Weighted Anderson clusters for the spin-3/2 Heisenberg chain with biquadratic exchange

Each site n ∈ ℤ has a spin Sₙ of length 3/2 (ħ = 1), and

H = Σₙ [Sₙ·Sₙ₊₁ − 0.2 (Sₙ·Sₙ₊₁)²].

Bound the ground-state energy per site, e, by sharing each coupling among its copies in a finite cluster, equally and then optimally.

Gaps come from the printed, rounded bounds.

If the translates of K add up to H, then e is at least K's lowest level. All bounds are verified and rounded outwards. On S₁S₂, equal shares give

K = S₁·S₂ − (1/5) (S₁·S₂)².

The sectors of K begin at −6.5625 for total spin 0 (1 multiplet), −4.2625 for 1 (1), −0.8625 for 2 (1) and 1.2375 for 3 (1). So e ≥ −6.5625.

On S₁…S₅, equal shares give

K = (1/4) (S₁·S₂ + S₂·S₃ + S₃·S₄ + S₄·S₅) − (1/20) [(S₁·S₂)² + (S₂·S₃)² + (S₃·S₄)² + (S₄·S₅)²].

The lowest sectors of K begin at −4.375 for total spin ½ (20 multiplets), −4.862 for 3/2 (34), −4.084 for 5/2 (36) and −3.157 for 7/2 (30). So e ≥ −4.862.

The lowest multiplet has ⟨S₁·S₂⟩ = −3.18, ⟨S₂·S₃⟩ = −2.63, ⟨S₃·S₄⟩ = −2.63 and ⟨S₄·S₅⟩ = −3.18; ⟨(S₁·S₂)²⟩ = 10.85, ⟨(S₂·S₃)²⟩ = 8.71, ⟨(S₃·S₄)²⟩ = 8.71 and ⟨(S₄·S₅)²⟩ = 10.85. To first order, moving part of a positive coupling to a copy with a higher mean, or of a negative coupling to a copy with a lower mean, raises the level. Optimizing and rounding gives

K = 0.1 S₁·S₂ + 0.4 S₂·S₃ + 0.4 S₃·S₄ + 0.1 S₄·S₅ − 0.05 (S₁·S₂)² − 0.05 (S₂·S₃)² − 0.05 (S₃·S₄)² − 0.05 (S₄·S₅)².

The lowest sectors of K begin at −4.452 for total spin ½, −4.7855 for 3/2, −4.277 for 5/2 and −3.770 for 7/2. So e ≥ −4.786.

Matrix-product states of bond dimension χ give e ≤ −4.412 (χ = 2), −4.582 (χ = 4), −4.638 (χ = 8), −4.647 (χ = 16), −4.649 (χ = 32) and −4.650 (χ = 48). The table has each cluster's lower bound with equal shares, that level's total spin, and the bound with optimized shares. A gap is the distance to −4.650 as a fraction of that bound's depth below the infinite-temperature energy of −0.9375.

cluster | states | equal shares | total spin | gap | optimized | gap | time
S₁S₂ | 16 | −6.5625 | 0 | 52% | −6.5625 | 52% | 0.01 s
S₁S₂S₃ | 64 | −4.983 | 3/2 | 9.0% | −4.983 | 9.0% | 0.01 s
S₁…S₄ | 256 | −5.165 | 0 | 14% | −4.983 | 9.0% | 0.03 s
S₁…S₅ | 1024 | −4.862 | 3/2 | 5.7% | −4.786 | 3.7% | 0.1 s
S₁…S₆ | 4096 | −4.926 | 0 | 7.4% | −4.786 | 3.7% | 0.8 s
S₁…S₇ | 16384 | −4.804 | 3/2 | 4.1% | −4.723 | 2.0% | 1 s

So −4.723 ≤ e ≤ −4.650. The lower bound comes from the row S₁…S₇, by a separate certificate that is not printed. Optimized, S₁…S₅ already beats the −4.804 of seven spins with equal shares. On S₁…S₆ optimizing gains 0.140. With the rest kept equal, reweighting Sₙ·Sₙ₊₁ alone recovers 98% of the unrounded gain; (Sₙ·Sₙ₊₁)² alone, 93% (separate gains need not add up).

On S₁…S₇, the rounded shares below, listed from left to right, prove e ≥ −4.724. This cluster's −4.723 in the table above uses the shares before rounding. At the optimum, some state of the lowest level gives all copies of a term one mean. The means are uncertified.

term | copies' means at equal shares | new shares | common mean at the optimum | trial state
Sₙ·Sₙ₊₁ | −3.23, −2.55, −2.84, −2.84, −2.55, −3.23 | 0.04, 0.2, 0.26, 0.26, 0.2, 0.04 | −2.846 | −2.809
(Sₙ·Sₙ₊₁)² | 11.09, 8.47, 9.37, 9.37, 8.47, 11.09 | −0.02, −0.03, −0.05, −0.05, −0.03, −0.02 | 9.381 | 9.205

Periodic rings have the uncertified energies per site −4.7848 for 6 sites (below [−4.723, −4.650]), −4.3201 for 7 (above) and −4.7223 for 8 (inside).

With coupling J on (Sₙ·Sₙ₊₁)², the cluster S₁…S₅ has these rounded best shares. The upper bounds use χ ≤ 16.

J | equal-share bound | shares of Sₙ·Sₙ₊₁ | (Sₙ·Sₙ₊₁)² | e ≥ | e ≤
−0.1 | −3.890 | 0.12, 0.38, 0.38, 0.12 | −0.03, −0.02, −0.02, −0.03 | −3.837 | −3.731
−0.3 | −5.845 | 0.12, 0.38, 0.38, 0.12 | −0.06, −0.08, −0.1, −0.06 | −5.747 | −5.570
−0.4 | −6.835 | 0.1, 0.4, 0.4, 0.1 | −0.1, −0.1, −0.1, −0.1 | −6.716 | −6.500
−0.6 | −8.830 | 0.1, 0.4, 0.4, 0.1 | −0.1, −0.2, −0.2, −0.1 | −8.661 | −8.374